²⁸Si in the d5/2–s1/2 shell model with a surface delta force

²⁸Si is modelled as six protons and six neutrons outside an inert ¹⁶O core, in the finite basis of the orbits 0d5/2 and 1s1/2 at ε = 0 and 0.9 MeV. They interact only through the surface delta force −4πA δ(Ω₁₂), with all radial integrals set to 1 and A = 1 MeV for pairs of isospin 0 and 0.7 MeV for isospin 1. Bound the ground-state energy E, the lowest of 110 levels.

After allowing for any numerical error, bounds are rounded outwards (lower ones down, upper ones up). Gaps come from the printed numbers.

Diagonal elements of the interaction V, in MeV:
d5/2–d5/2, J = 0…5: −2.10, −1.63, −0.48, −0.91, −0.20, −1.43
d5/2–s1/2, J = 2, 3: −0.80, −2.00 (T = 0) and −0.84, 0 (T = 1)
s1/2–s1/2, J = 0, 1: −0.70, −1.00
Between J = 0 pairs in d5/2, s1/2, V ≈ [−2.10, −1.21; −1.21, −0.70].

Average over all determinants of protons (d5/2)⁶, neutrons (d5/2)⁶. Pair counts times means of the unrounded V, isospin 0 then 1, are 21·(−1.2857) + 45·(−0.4200) for d5/2–d5/2. With Σε = 0, this centroid gives E ≤ −45.89.

H is the sum over 66 pairs of V + (ε₁ + ε₂)/11, whose lowest eigenvalues, with their (J, T), are at least −2.836 (3, 0), −2.761 (0, 1), −2.481 (1, 0), −1.429 (5, 0) and −1.270 (2, 1). So E ≥ 66·(−2.836) ≥ −187.18. By Yang's bound one pair state holds at most 12·6/(2·16) = 9/4 pairs, so filling the multiplets gives E ≥ (63/4)·(−2.836) + (27/4)·(−2.761) + (27/4)·(−2.481) + (99/4)·(−1.429) + 12·(−1.270) ≥ −130.66.

Minimizing ⟨H⟩ over two-body density matrices that obey necessary conditions gives a lower bound. Coupled to good angular momentum, the matrix has 16 entries. D, Q and G require ⟨O†O⟩ ≥ 0 for O = aa, a†a† and a†a, and T1 and T2 require ⟨O†O + OO†⟩ ≥ 0 for a†a†a† and a†a†a, in blocks labelled by the rank and isospin of O. Where a row's optimum clearly violates a block not yet imposed, one is named.
conditions | blocks, largest size | E ≥ | gap | violated eigenvalue | time
D | 8, 2 | −187.164 | 2215% | G(0, 1): −7.7 | 10 ms
DQ | 16, 2 | −55.830 | 63% | G(0, 1): −0.51 | 20 ms
DG | 20, 3 | −55.296 | 54% | Q(3, 0): −0.17 | 30 ms
DQG | 28, 3 | −52.846 | 14% | T2(3/2, 1/2): −0.13 | 40 ms
+T1 | 40, 6 | −52.846 | 14% | T2(3/2, 1/2): −0.13 | 60 ms
+T2 | 55, 18 | −52.086 | 1.5% | – | 0.1 s
From above, Hartree–Fock (80 ms) gives −49.695 and diagonalization (110 states, 30 ms) gives −51.993. So −52.086 ≤ E ≤ −51.993 MeV, with the lower bound from the +T2 row, whose own certificate isn't printed. Gaps to that upper bound are shares of 6.103 MeV, the trial state's gain below the centroid.

In the trial state, the DQG certificate's squares make up its gap of 0.853 MeV (G 79%, Q 21%). Of its 12 G blocks, these matter most. Listed, from unrounded values, are the lowest eigenvalue at the DQ optimum, the MeV lost if the block is dropped, its squares' value in the trial state, and the main transitions in its leading square.
block | eigenvalue | loss | value | transitions
(1, 0) | −0.08 | 1.2 | 0.13 | 98% d5/2→d5/2
(0, 1) | −0.51 | 0.71 | 0.01 | 78% d5/2→d5/2, 22% s1/2→s1/2
(3, 0) | 0.12 | 0.17 | 0.33 | 70% s1/2→d5/2, 30% d5/2→s1/2
(2, 1) | −0.33 | 0.067 | 0.20 | 89% s1/2→d5/2, 10% d5/2→d5/2

The orbits' occupations (uncertified), and the number of pairs in the fullest J = 0 isotriplet, with I the total spin:
optimum | d5/2 | s1/2 | pairs | ⟨I²⟩
DQ | 9.46 | 2.54 | 1.73 | 25.4
DQG | 9.49 | 2.51 | 2.89 | 1.2
+T1 | 9.49 | 2.51 | 2.89 | 1.2
+T2 | 9.71 | 2.29 | 3.02 | 0.02
Hartree–Fock | 9.72 | 2.28 | 2.32 | 11.1
diagonalization | 9.73 | 2.27 | 2.93 | 0

Neighbouring nuclei, with the same H, have these two lower bounds and upper bound:
nucleus | DQG | +T2, proton number fixed exactly | E ≤
²⁶Si | −42.24 | −38.26 | −37.88
²⁷Si | −48.03 | −45.24 | −43.76
²⁸Si | −52.85 | −52.07 | −51.99
²⁹Si | −56.22 | −55.62 | −55.53
For ²⁸Si itself, fixing the proton number sharpens the result to E ≥ −52.07 MeV. Removing a neutron from ²⁸Si changes E by 6.75 to 8.31 MeV. E(²⁷Si) + E(²⁹Si) − 2E(²⁸Si) is between 3.12 and 4.85, so ²⁸Si lies below its neighbours' mean.